A donor in a prolate valley and a magnetic field

The masses along x, y and z are 1, 1 and 20. In effective atomic units H = ½(p_x + A_x)² + ½(p_y + A_y)² + 0.025p_z² − 1/r, with A = 0.25(−y, x, 0) for a field B = 0.5. Enclose E, the lowest level with L_z = m = −1 and even parity under z → −z, in the 3D continuum.

Bounds are rounded outwards (lower ones down, upper ones up). Gaps and percentages come from the printed numbers.

Without the attraction the spectrum starts at E₀ = 0.25, the lowest Landau level.

Lowering every inverse mass to 0.05 and dropping the harmonic term leaves a Coulomb level with n = 2, so E ≥ −1/(2·0.05·2²) − 0.25 ≥ −2.7500. The kinetic energy contains 0.025(p_x² + p_y² + p_z²) and 0.475(p_x² + p_y²). Each can take part of the charge, as a Coulomb problem in 3 and 2 dimensions with n ≥ 2 and 3/2. Shares in the ratio 0.2 : 2.1375 give E ≥ −1/4.675 − 0.25 ≥ −0.4640. From above, the trial function r e^(−λr) with nℓ = 2p has ⟨H⟩ = 0.405λ² − 0.5λ − 0.25 + 0.1875/λ², and λ = 1 gives E ≤ −0.1575.

To prove E ≥ ε, show that H − ε has no negative eigenvalue. For a share t of the kinetic energy, write H − ε = [t(p² + λ²)/2 − 1/r] + W. The bracket is diagonal in the Sturmians, which are Coulomb functions with the common exponent λ and ⟨1/r⟩ = 1. Its entries are tλn − 1, with n = radial nodes + ℓ + 1, so only the first few are negative. W is a sum of squares ‖Xψ‖². Projecting each Xψ on a few Sturmians can only lower it, and leaves a finite matrix (Bazley–Fox).

Take t = 0.05, λ = 5.8 and ε = −0.6161, so that W = 0.475|p_x − ip_y − 0.25i(x − iy)|² + 0.0015625(x² + y²) + 0.0001 in this sector, where |X|² means X†X. Drop the last term, which is positive. Let c₁ to c₈ be ψ's coefficients on (nℓ) = 2p, 3p, 4p, 4f, 5p, 5f, 6p, 6f. The bracket is nonnegative on all others, and on these it gives
  −0.42c₁² − 0.13c₂² + 0.16c₃² + 0.16c₄² + 0.45c₅² + 0.45c₆² + 0.74c₇² + 0.74c₈².
Projected on n ≤ 4, the term in |p_x − ip_y − 0.25i(x − iy)|² adds
  4.036(c₁ + 0.4097c₂ − 0.3221c₃ + 0.4022c₄ − 0.1836c₅ + 0.1446c₆ + 0.003430c₇ − 0.002245c₈)²
  + 3.807(c₂ + 0.06126c₃ − 0.01511c₄ − 0.5026c₅ + 0.3963c₆ + 0.009135c₇ − 0.005980c₈)².
The term in x² + y² adds
  9.610e-5(c₁ − (3/2)c₂ + (3√10/10)c₃ − (2√15/15)c₄ − (√5/10)c₅ + (√30/30)c₆)²
  + 1.682e-4(c₂ − (3√10/5)c₃ + (8√15/105)c₄ + (3√5/5)c₅ − 0.5738c₆ − (2√35/35)c₇ + (2√15/35)c₈)²
  + 8.809e-5(c₃ − (25√2/22)c₅ + (2√14/11)c₇)²
  + 1.007e-4(c₄ − (29√2/44)c₆ + (3/11)c₈)²
  + 1.274e-5(c₅ − 0.7559c₇)²
  + 5.897e-5(c₆ − (√2/3)c₈)².
The sum has the diagonal 3.62, 4.35, 0.594, 0.814, 1.55, 1.13, 0.740, 0.740. Eliminating c₈ down to c₁ gives the pivots 0.740, 0.740, 1.13, 0.887, 0.761, 0.251, 0.742, 0.057. With no negative pivots, E ≥ −0.6161.

Now every square is projected on n ≤ N + 1 and ℓ ≤ max ℓ + 1. The upper bound is Rayleigh–Ritz's on n ≤ N, with its own λ, and both are checked in interval arithmetic.
N | max ℓ | functions | λ | t | lower | upper | gap/binding | seconds, given λ
2 | 1 | 1 | 6.5 | 0.049 | −0.92 | −0.157 | 1.6 | 0.09
3 | 2 | 2 | 5.5 | 0.049 | −0.61 | −0.172 | 0.94 | 0.1
4 | 3 | 4 | 4.5 | 0.049 | −0.33 | −0.198 | 0.28 | 0.1
6 | 5 | 9 | 4 | 0.049 | −0.228 | −0.2096 | 0.040 | 0.09
8 | 7 | 16 | 3 | 0.049 | −0.2153 | −0.2125 | 0.0060 | 0.1
11 | 10 | 30 | 4 | 0.049 | −0.21387 | −0.21343 | 9.5e-4 | 0.1
15 | 14 | 56 | 4 | 0.049 | −0.2137507 | −0.213720 | 6.6e-5 | 0.1
21 | 18 | 108 | 5 | 0.035 | −0.21374455 | −0.2137426 | 4.2e-6 | 0.1
29 | 22 | 198 | 6 | 0.025 | −0.21374415 | −0.21374401 | 3.0e-7 | 0.2
The binding energy obeys 0.46374401 ≤ E₀ − E ≤ 0.46374415, and relative gaps use its lower end. The earlier lower bounds fall short of the best upper one by 547% (heaviest mass), 54% (split charge) and 87% (the worked projection).

At N = 15 and ε = −0.2137507, W = 0.4755|p_x − ip_y − 0.25i(x − iy)|² + 0.00153125(x² + y²) + 0.0005p_z² + 0.0472507. Without the term in |p_x − ip_y − 0.25i(x − iy)|², the bound is −2.4; without x² + y², the bound is −0.2216; without p_z², the bound is −0.21425.

Keeping only the lowest angular momenta, at N = 15 and the same λ, with t searched afresh:
max ℓ | its weight in ψ at N = 29 (uncertified) | lower | upper
1 | 0.8108 | −7.4 | −0.17
3 | 0.1527 | −0.259 | −0.201
5 | 0.0294 | −0.2168 | −0.2099
7 | 0.0057 | −0.21424 | −0.2126
9 | 0.0011 | −0.21385 | −0.21344

The best Ritz function's moments (uncertified), with the first trial's in brackets, are ⟨1/r⟩ ≈ 0.559 (0.500), ⟨x² + y²⟩ ≈ 5.05 (6.00), ⟨z²⟩ ≈ 0.266 (1.50), ⟨p_x² + p_y²⟩ ≈ 0.826 (0.800) and ⟨p_z²⟩ ≈ 0.977 (0.200).

Other levels, bounded the same way:
sector | level | lower | upper | level − E ≥ | ≤
m = 0, even in z | 1 | −1.02742 | −1.02738 | −0.81368 | −0.81363
m = 0, odd in z | 1 | −0.46185 | −0.46184 | −0.24811 | −0.24809
m = −1, odd in z | 1 | −0.12115 | −0.12114 | 0.09259 | 0.09261

Varying B:
B | E₀ | binding at least | at most
0.15 | 0.075 | 0.30131 | 0.30133
0.35 | 0.175 | 0.40385 | 0.40386
0.5 | 0.25 | 0.46374 | 0.46375
0.7 | 0.35 | 0.53135 | 0.53136